N-representability conditions along a potential curve: starting from 6 electrons in 5 orbitals of the molecule C=N[SiH3]

We compare three geometries.
A. The molecule CH₅NSi (SMILES C=N[SiH3]). Bond lengths in Å: C–N 1.25; N–Si 1.72.
B. The molecule CH₅NSi, with its N–Si bond stretched from 1.72 to 2.90 Å. Bond lengths in Å: C–N 1.25.
C. The molecule CH₅NSi, with its N–Si bond stretched from 1.72 to 4.25 Å. Bond lengths in Å: C–N 1.25.

We keep 6 electrons in 5 localized RHF/def2-SVP orbitals, and freeze the other 26. Filled in the mean field: 1 = sp(N), 2 = σ(N–Si), 3 = π(C–N). Empty: 4 = σ*(N–Si), 5 = π*(C–N).

H = Σ h_pq E_pq + ½ Σ (pq|rs)(E_pq E_rs − δ_qr E_ps), where E_pq = a_p†a_q + b_p†b_q, and a and b annihilate up and down electrons. Our bounds are for this finite model, defined by these rounded integrals, with h_pq = h_qp, (pq|rs) = (qp|rs) = (rs|pq) and all others zero. Repulsion integrals under 8 were replaced by their mean field. All energies are in millihartree. H leaves out the nuclear repulsion and the frozen electrons' energy, which change with the geometry, so only the gaps can be compared between geometries. Each integral is given at A/B/C.
h11 = −3115/−3111/−3049, h22 = −3391/−2428/−2032, h33 = −2761/−2554/−2490, h44 = −1858/−1752/−1727, h55 = −2357/−2260/−2187, h12 = −166/−125/−20, h14 = −50/−55/0, h24 = −525/−660/−810, h35 = 569/513/489
(11|11) = 686/758/759, (11|22) = 534/463/412, (11|33) = 472/465/466, (11|44) = 380/352/357, (11|55) = 462/489/490, (22|22) = 726/449/347, (22|33) = 455/377/333, (22|44) = 481/360/323, (22|55) = 440/381/334, (33|33) = 499/500/503, (33|44) = 324/281/283, (33|55) = 499/507/509, (44|44) = 407/353/323, (44|55) = 312/286/287, (55|55) = 539/544/544
(12|12) = 45/46/48, (13|13) = 28/39/41, (14|14) = 18/28/41, (15|15) = 28/53/57, (23|23) = 33/14/11, (24|24) = 99/124/165, (25|25) = 31/13/9, (34|34) = 9/0/8, (35|35) = 148/153/154, (45|45) = 10/8/9
(11|12) = 43/0/0, (11|14) = 13/8/0, (11|24) = 124/173/222, (11|35) = −142/−169/−174, (22|12) = 16/29/0, (22|14) = 24/23/0, (22|24) = 122/100/92, (22|35) = −146/−96/−79, (33|24) = 91/129/164, (33|35) = −49/−37/−38, (44|12) = 10/20/0, (44|14) = 18/19/8, (44|24) = 42/24/44, (44|35) = −90/−70/−68, (55|24) = 96/135/167, (55|35) = −9/−25/−25
(12|14) = 17/34/44, (12|24) = 11/0/0, (12|35) = −20/−9/0, (13|15) = −26/−43/−46, (13|23) = 11/0/0, (13|25) = −13/0/0, (14|35) = −10/−10/0, (15|23) = −14/0/0, (15|25) = 16/9/0, (15|45) = 8/0/0, (23|25) = −30/−12/−9, (23|34) = 9/9/9, (23|45) = −14/−9/−9, (24|35) = −51/−53/−62, (25|34) = −11/−8/−8, (25|45) = 16/9/8, (34|45) = −9/0/0

We want one set of conditions that bounds the energy E of the lowest singlet well at all three geometries. Which are needed where? The variational 2-RDM (two-electron reduced density matrix) lower bound, or bootstrap, is a semidefinite program. Its unknowns are the one- and two-body moments (expectation values), and it minimizes ⟨H⟩ under conditions that the true state meets. The moments that it finds, the minimizer, need not be those of any state. They can be taken real, and averaged over spin rotations and the changes of orbitals' signs that leave H unchanged. We start with the sum rules ⟨N⟩ = 6, ⟨E_pq N⟩ = 6⟨E_pq⟩ and ⟨S²⟩ = 0, and with ⟨O†O⟩ ≥ 0 for every O that removes two electrons (the P condition), adds two (Q) or moves one (G). At each step we try further conditions, going on to larger ones, up to a limit, if none gains much. We shortlist them by their results, and from that list keep the cheapest that lowers the largest gap at least nine tenths as much as the best.

For orbital 1, say, α1 = a1†a1, β1 = b1†b1, α1′ = 1 − α1, n1 = E11, m1 = 2 − n1, S1 is its spin, and z1, s1 and d1 project on zero, single and double occupation. Numbers are computed in floating point unless they are called proved. Proved bounds are rounded outwards. Unproved energies and gains can be off by 1 in their last digit, as we round them so that they add up. Working uses the printed numbers, an expectation value given without working uses the unrounded moments, and a 0 may be a small number rounded.

The upper bounds come from trial states. Their main configurations are given as the number of electrons in each orbital, with their weights rounded down.
At A, the lowest singlet eigenvector is at −11030.635, with 22200 95.9%, 22002 3.2%, 20220 0.30%, 21111 0.30%, 02202 0.04%, 22101 0.03%.
At B, the lowest singlet eigenvector is at −9529.227, with 22200 88.2%, 20220 5.7%, 22002 3.3%, 21210 0.82%, 21111 0.78%, 11220 0.29%.
At C, the lowest singlet eigenvector is at −9026.684, with 22200 69.5%, 20220 24.1%, 22002 2.7%, 21210 1.1%, 20022 1.0%, 21111 0.90%.

Step 1. P, Q and G leave gaps of 1.498, 3.886 and 3.876.

We look at A. We show a few of the moments, rounded, in units of 10⁻⁵. We mostly pick ones that differ a lot from the trial state's, or that a test below depends on.
moment | meaning | trial state | minimizer
z2 | σ(N–Si) empty | 346 | 452
m2m3 | holes in σ(N–Si) times holes in π(C–N) | 371 | 795
m2n5 | holes in σ(N–Si) times electrons in π*(C–N) | 473 | 991
n4n5 | electrons in σ*(N–Si) times electrons in π*(C–N) | 390 | 1086
S2·S4 | spin correlation of σ(N–Si) and σ*(N–Si) | −176 | −164
E42² | a pair from σ(N–Si) to σ*(N–Si) | −11338 | −12726
E53² | a pair from π(C–N) to π*(C–N) | −35319 | −35809
Against the trial state, the minimizer changes the terms of H that move no electrons by +2.14. Among the others, it saves most on moving a pair from σ(N–Si) to σ*(N–Si) (−1.37), then a pair from π(C–N) to π*(C–N) (−0.73).
With K = n4 + n5 electrons excited, ⟨K(K − 1)⟩/⟨K⟩ would be 1 for double excitations alone. It is 1.01 in the trial state and 1.19 in the minimizer, whose excitations come in larger bunches.

To find the numbered tests, we scan thousands of simple inequalities at the minimizer, and pick a few that it breaks, favouring short ones with a large estimated gain. For contrast, we sometimes add one that it meets.

(1) Let T = S1 + S3 + S5, the spin of sp(N), π(C–N) and π*(C–N), and X = s5 − s1 − s3. If just 5 is singly occupied, X = 1 and a spin is left over, so T² ≥ ¾. Otherwise X ≤ 0. So T² ≥ ¾X.
⟨T² − ¾X⟩ = ⟨(3/2) s1 + (3/2) s3 + 2 S1·S3 + 2 S1·S5 + 2 S3·S5⟩ = (3/2)(31) + (3/2)(276) + 2(0) + 2(−42) + 2(−174) = 28.5, so it holds. The trial state gives 177.

(2) The spin of σ(N–Si) can't pair fully with π(C–N) and σ*(N–Si) at once. They have spin j ≤ 1, and its product with a spin ½ is at least −(j + 1)/2. So S2·(S3 + S4) ≥ −s2.
⟨s2 + S2·S3 + S2·S4⟩ = 232 + (−122) + (−164) = −54, which is impossible. The trial state gives 22.2. Mixing in 54/76.2 ≈ 71% of the trial state would repair it, so alone it can close at most that much of the gap.

We look at B. The unit is now 10⁻⁴.
moment | meaning | trial state | minimizer
d5 | π*(C–N) doubly occupied | 380 | 425
m3n4 | holes in π(C–N) times electrons in σ*(N–Si) | 218 | 450
n4n5 | electrons in σ*(N–Si) times electrons in π*(C–N) | 221 | 499
E23E54 | electrons from π(C–N) to σ(N–Si) and from σ*(N–Si) to π*(C–N) | 716 | 937
E42E53 | electrons from σ(N–Si) to σ*(N–Si) and from π(C–N) to π*(C–N) | 1269 | 1502
Against the trial state, the minimizer changes the terms of H that move no electrons by +4.99. Among the others, it saves most on moving two electrons from σ(N–Si) and π(C–N) to σ*(N–Si) and π*(C–N) (−2.77), then a pair from π(C–N) to π*(C–N) (−2.25), then a pair from σ(N–Si) to σ*(N–Si) (−1.25).
⟨K(K − 1)⟩/⟨K⟩ is 1.32, against 1.07 in the trial state.

(3) The spin of σ(N–Si) can couple to π*(C–N) only while that holds one electron, and S2·S5 is −¾ in a singlet and ¼ in a triplet. So S2·S5 ≤ ¼ s5.
⟨¼ s5 − S2·S5⟩ = ¼(51) − 26 = −13.25, which is impossible. The trial state gives 5.4.

Erdahl's T1 condition is ⟨O†O + OO†⟩ ≥ 0 for any sum O of products of three annihilators. The three-body terms cancel.
(4) This tests the amplitude for moving two electrons from π(C–N) and σ*(N–Si) to σ(N–Si) and π*(C–N) with the T1 operators u = a2b3a5, v = b2a3a5 and w = a3b3a4, writing (u,v) for ⟨u†v + vu†⟩.
(u,u) = ⟨α2β3α5 + α2′β3′α5′⟩ = ⟨½ n5 + ¼ m2m3 − ¼ m2n5 − ¼ m3n5 − ⅓ S2·S3 + ⅓ S2·S5 − ⅓ S3·S5⟩ = ½(902) + ¼(396) − ¼(416) − ¼(1705) − ⅓(−31) + ⅓(26) − ⅓(−24) ≈ 47
(v,v) = ⟨β2α3α5 + β2′α3′α5′⟩ = ⟨½ n5 + ¼ m2m3 − ¼ m2n5 − ¼ m3n5 − ⅓ S2·S3 − ⅓ S2·S5 + ⅓ S3·S5⟩ = ½(902) + ¼(396) − ¼(416) − ¼(1705) − ⅓(−31) − ⅓(26) + ⅓(−24) ≈ 13.4
(w,w) = ⟨α3β3α4 + α3′β3′α4′⟩ = ⟨½ n4 + z3 − ½ m3n4⟩ = ½(1548) + 409 − ½(450) = 958
(u,v) = ⟨−a2†b3†b2a3⟩ = ⟨⅔ S2·S3⟩ = ⅔(−31) ≈ −20.7
(u,w) = ⟨a2†a5†a4a3⟩ = ⟨⅙ E23E54 − ⅙ E53E24⟩ = ⅙(937) − ⅙(−652) ≈ 265
(v,w) = ⟨−a5†b2†b3a4⟩ = ⟨−⅓ E23E54 − ⅙ E53E24⟩ = −⅓(937) − ⅙(−652) ≈ −204
For O = 2u − 2v − w, (O,O) = 4(47) + 4(13.4) + 958 − 8(−20.7) − 4(265) + 4(−204) ≈ −511, which is impossible. The trial state gives 248.

We look at C.
moment | meaning | trial state | minimizer
S2·S3 | spin correlation of σ(N–Si) and π(C–N) | −67 | −15
S4·S5 | spin correlation of σ*(N–Si) and π*(C–N) | −67 | −14
E53² | a pair from π(C–N) to π*(C–N) | −3832 | −4013
E23E54 | electrons from π(C–N) to σ(N–Si) and from σ*(N–Si) to π*(C–N) | 1236 | 1626
E42E53 | electrons from σ(N–Si) to σ*(N–Si) and from π(C–N) to π*(C–N) | 717 | 1152
Against the trial state, the minimizer changes the terms of H that move no electrons by +4.51. Among the others, it saves most on moving two electrons from σ(N–Si) and π(C–N) to σ*(N–Si) and π*(C–N) (−5.57), then a pair from π(C–N) to π*(C–N) (−2.78).

(5) This tests the amplitude for moving two electrons from π(C–N) and σ*(N–Si) to σ(N–Si) and π*(C–N) with the T1 operators u = a2b3a5, v = b2a3a5 and w = a3b3a4.
(u,u) = ⟨α2β3α5 + α2′β3′α5′⟩ = ⟨½ n5 + ¼ m2m3 − ¼ m2n5 − ¼ m3n5 − ⅓ S2·S3 + ⅓ S2·S5 − ⅓ S3·S5⟩ = 18
(v,v) = ⟨β2α3α5 + β2′α3′α5′⟩ = ⟨½ n5 + ¼ m2m3 − ¼ m2n5 − ¼ m3n5 − ⅓ S2·S3 − ⅓ S2·S5 + ⅓ S3·S5⟩ = 15
(w,w) = ⟨α3β3α4 + α3′β3′α4′⟩ = ⟨½ n4 + z3 − ½ m3n4⟩ = 2707
(u,v) = ⟨−a2†b3†b2a3⟩ = ⟨⅔ S2·S3⟩ = −10
(u,w) = ⟨a2†a5†a4a3⟩ = ⟨⅙ E23E54 − ⅙ E53E24⟩ = 401
(v,w) = ⟨−a5†b2†b3a4⟩ = ⟨−⅓ E23E54 − ⅙ E53E24⟩ = −412
For O = 3u − 3v − w, (O,O) = 9(18) + 9(15) + 2707 − 18(−10) − 6(401) + 6(−412) = −1694, which is impossible. The trial state gives 854.

T2 is like T1, but for products of a creator followed by two annihilators. Three sets in braces give the orbitals for each of O's three factors. Doublet or quartet limits O to that spin. We can ask that a few orbitals have a positive reduced density matrix, with only the electron numbers and spins that the other orbitals can complete. Its higher moments are new unknowns, shared with any other condition on those orbitals.
A condition's cost is its number of Lagrange multipliers: one for an equation or inequality, and r(r + 1)/2 for each spin block with r rows, which makes 1000 for P, Q and G. Its gain is the rise in the bound when we add it and solve again.
To search for good orbitals for a type of condition, we estimate the gains of many choices at one geometry, solve with up to three of the most promising, and list the best at that geometry. Other candidates may just take the orbitals of a numbered test. In all we solve with 15 conditions, and list 10.
condition | cost | gain at A | gain at B | gain at C | largest gap
(2) alone | 1 | 0.039 | 0.000 | 0.000 | 3.886
(5) with any coefficients | 6 | 0.000 | 0.784 | 0.895 | 3.102
density matrix of {2,5} | 15 | 0.027 | 0.039 | 0.000 | 3.876
(3) for every choice of orbitals | 20 | 0.028 | 0.039 | 0.000 | 3.876
(2) for every choice of orbitals | 30 | 0.040 | 0.006 | 0.001 | 3.880
T2 on {3}†{2,4}{3,5} | 46 | 0.024 | 1.221 | 1.240 | 2.665
quartet T1 | 55 | 0.000 | 0.000 | 0.000 | 3.886
(4) for every choice of orbitals | 120 | 0.071 | 0.825 | 0.217 | 3.659
quartet T2 on {2,3,5}†{2,4,5}{3,4,5} | 171 | 0.668 | 1.906 | 2.575 | 1.980
doublet T1 on {4,5}{2,3,4}{2,3,5} | 171 | 0.288 | 1.385 | 1.889 | 2.501
We keep quartet T2 on {2,3,5}†{2,4,5}{3,4,5}, and the gaps become 0.830, 1.980 and 1.301.

Step 2. The largest gap is at B.
moment | meaning | trial state | minimizer
m1 | holes in sp(N) | 90 | 125
m1n4 | holes in sp(N) times electrons in σ*(N–Si) | 110 | 195
m3n5 | holes in π(C–N) times electrons in π*(C–N) | 1552 | 1575
E51² | a pair from sp(N) to π*(C–N) | −675 | −832
E42E53 | electrons from σ(N–Si) to σ*(N–Si) and from π(C–N) to π*(C–N) | 1269 | 1555

(6) This tests the amplitude for moving a pair from sp(N) to π*(C–N) with the T1 operators u = a3a5b5, v = a3b3a5 and w = a1b1a3.
(u,u) = ⟨α3α5β5 + α3′α5′β5′⟩ = ⟨½ m3 + d5 − ½ m3n5⟩ = ½(831) + 384 − ½(1575) = 12
(v,v) = ⟨α3β3α5 + α3′β3′α5′⟩ = ⟨½ n5 + z3 − ½ m3n5⟩ = ½(869) + 366 − ½(1575) = 13
(w,w) = ⟨α1β1α3 + α1′β1′α3′⟩ = ⟨1 − m1 − ½ m3 + z1 + ½ m1m3⟩ = 10000 − 125 − ½(831) + 35 + ½(41) = 9515
(u,v) = ⟨b5†b3α3′ − b5†b3α5⟩ = ⟨−½ E53n5 + ½ E53m3⟩ = −½(24) + ½(36) = 6
(u,w) = ⟨a5†b5†b1a1⟩ = ⟨½ E51²⟩ = ½(−832) = −416
(v,w) = ⟨−a5†b3†b1a1⟩ = ⟨−½ E31E51⟩ = −½(4) = −2
For O = 20u − 6v + w, (O,O) = 400(12) + 36(13) + 9515 − 240(6) + 40(−416) − 12(−2) = −3273, which is impossible. The trial state gives 1774. So alone it can close at most 3273/5047 ≈ 65% of the gap.

Braces limit O to some orbitals.
We solve with 12 conditions, and list 7.
condition | cost | gain at A | gain at B | gain at C | largest gap
(6) alone | 1 | 0.000 | 0.083 | 0.117 | 1.897
doublet T1 on {1,2,4} | 36 | 0.131 | 0.354 | 0.227 | 1.626
T1 on {1,3,5} | 37 | 0.000 | 0.177 | 0.209 | 1.803
quartet T1 | 55 | 0.000 | 0.000 | 0.000 | 1.980
T2 on {3,5}†{2,4}{1,2,4} | 157 | 0.065 | 0.498 | 0.155 | 1.482
doublet T1 on {4,5}{1,2,3}{1,2,3} | 171 | 0.189 | 0.085 | 0.037 | 1.895
quartet T2 on {1,2,4}†{2,4,5}{3,4,5} | 171 | 0.165 | 0.264 | 0.100 | 1.716
We keep T2 on {3,5}†{2,4}{1,2,4}, and the gaps become 0.765, 1.482 and 1.146.

Step 3. The largest gap is at B.
moment | meaning | trial state | minimizer
m1n4 | holes in sp(N) times electrons in σ*(N–Si) | 110 | 195
m1n5 | holes in sp(N) times electrons in π*(C–N) | 60 | 115
m3n5 | holes in π(C–N) times electrons in π*(C–N) | 1552 | 1580
E51² | a pair from sp(N) to π*(C–N) | −675 | −836
E42E53 | electrons from σ(N–Si) to σ*(N–Si) and from π(C–N) to π*(C–N) | 1269 | 1447

(7) This tests the amplitude for moving a pair from sp(N) to π*(C–N) with the T1 operators u = a3a5b5, v = a1a4b5 and w = a1b1a3.
(u,u) = ⟨α3α5β5 + α3′α5′β5′⟩ = ⟨½ m3 + d5 − ½ m3n5⟩ = ½(834) + 388 − ½(1580) = 15
(v,v) = ⟨α1α4β5 + α1′α4′β5′⟩ = ⟨½ m1 − ¼ m1n4 − ¼ m1n5 + ¼ n4n5 + ⅓ S1·S4 − ⅓ S1·S5 − ⅓ S4·S5⟩ = ½(119) − ¼(195) − ¼(115) + ¼(244) + ⅓(−20) − ⅓(−4) − ⅓(−57) ≈ 57
(w,w) = ⟨α1β1α3 + α1′β1′α3′⟩ = ⟨1 − m1 − ½ m3 + z1 + ½ m1m3⟩ = 10000 − 119 − ½(834) + 32 + ½(46) = 9519
(u,v) = ⟨a3†a5†a4a1⟩ = ⟨⅙ E31E54 − ⅙ E51E34⟩ = ⅙(30) − ⅙(7) ≈ 3.8
(u,w) = ⟨a5†b5†b1a1⟩ = ⟨½ E51²⟩ = ½(−836) = −418
(v,w) = ⟨−a4†b5†b1a3⟩ = ⟨−⅙ E41E53 − ⅓ E51E43⟩ = −⅙(377) − ⅓(−437) ≈ 83
For O = 20u − 3v + w, (O,O) = 400(15) + 9(57) + 9519 − 120(3.8) + 40(−418) − 6(83) = −1642, which is impossible. The trial state gives 1574. So alone it can close at most 1642/3216 ≈ 51% of the gap.

T2′ extends T2 by letting each of its two squares add its own single annihilators, on any of the same orbitals, to O.
We solve with 20 conditions, and list 10.
condition | cost | gain at A | gain at B | gain at C | largest gap
(7) alone | 1 | 0.000 | 0.010 | 0.008 | 1.472
quartet T1 | 55 | 0.000 | 0.000 | 0.000 | 1.482
T2′ on {1,2} | 81 | 0.014 | 0.005 | 0.004 | 1.477
density matrix of {1,2,4} | 91 | 0.210 | 0.373 | 0.392 | 1.109
T1 on {1,3}{3,5}{1,4,5} | 130 | 0.005 | 0.034 | 0.112 | 1.448
T2 on {1,2,3}†{4}{2,3,4} | 141 | 0.040 | 0.000 | 0.000 | 1.482
quartet T2 on {1,2,3}†{1,3,4}{2,3,4} | 171 | 0.143 | 0.200 | 0.168 | 1.282
T1 on {1,2,3,4} | 220 | 0.118 | 0.174 | 0.177 | 1.308
T2′ on {1,2,3,4}†{5}{3,4} | 387 | 0.000 | 0.039 | 0.004 | 1.443
density matrix of {1,2,3,4} | 475 | 0.451 | 0.749 | 0.736 | 0.733
We keep the density matrix of {1,2,3,4}, and the gaps become 0.314, 0.733 and 0.410.

Step 4. The largest gap is at B.
moment | meaning | trial state | minimizer
m1 | holes in sp(N) | 90 | 101
m2m3 | holes in σ(N–Si) times holes in π(C–N) | 207 | 179
S3·S5 | spin correlation of π(C–N) and π*(C–N) | −24 | −30
E53 | an electron from π(C–N) to π*(C–N) | −157 | −159
E42E53 | electrons from σ(N–Si) to σ*(N–Si) and from π(C–N) to π*(C–N) | 1269 | 1444

We solve with 15 conditions, and list 10.
condition | cost | gain at A | gain at B | gain at C | largest gap
quartet T1 | 55 | 0.000 | 0.000 | 0.000 | 0.733
quartet T2 on {1,2,3,4,5}†{3,5}{4,5} | 120 | 0.000 | 0.013 | 0.006 | 0.720
T2 on {3,4,5}†{3,4}{4,5} | 276 | 0.000 | 0.004 | 0.002 | 0.729
density matrices of {1,2,5}, {1,3,5}, {1,4,5} and {3,4,5} | 364 | 0.048 | 0.099 | 0.123 | 0.634
doublet T1 on {3,5}{1,2,3,5}{1,2,4,5} | 465 | 0.051 | 0.144 | 0.085 | 0.589
quartet T2 on {1,2,4}†{1,3,4,5}{2,3,4,5} | 465 | 0.062 | 0.214 | 0.038 | 0.519
T2′ on {3,4,5} | 606 | 0.000 | 0.004 | 0.002 | 0.729
all of T1 | 875 | 0.138 | 0.232 | 0.097 | 0.501
T2′ on {3,4,5}†{3,5}{2,3,4,5} | 1110 | 0.065 | 0.058 | 0.040 | 0.675
T2 on {1,2,3,4,5}†{3,4,5}{1,2,3,5} | 6085 | 0.241 | 0.445 | 0.205 | 0.288
We keep T2 on {1,2,3,4,5}†{3,4,5}{1,2,3,5}, and the gaps become 0.073, 0.288 and 0.205.

The non-parallelity error, the largest gap less the smallest, has gone from 2.388 to 0.215. For comparison, P, Q and G would leave 0.276, 0.871 and 1.055 with all of T1 at a cost of 875, or 0.006, 0.166 and 0.105 with all of T2′ at a cost of 10455.

For the conditions that we kept, the Lagrange multipliers write H as a constant plus terms with nonnegative expectation values (a sum-of-squares certificate, too long to print). Rounding them and the trial states, checking in exact arithmetic and rounding the result outwards proves −11030.709 ≤ E(A) ≤ −11030.634, −9529.516 ≤ E(B) ≤ −9529.227 and −9026.889 ≤ E(C) ≤ −9026.683.
Evaluating the certificate in the trial state shows where the remaining gap at B is, rounded so as to add up: 0.005 in P, 0.022 in Q, 0.163 in G, 0.021 in the density matrix of {1,2,3,4} and 0.077 in T2 on {1,2,3,4,5}†{3,4,5}{1,2,3,5}. The other conditions have under 0.001 each.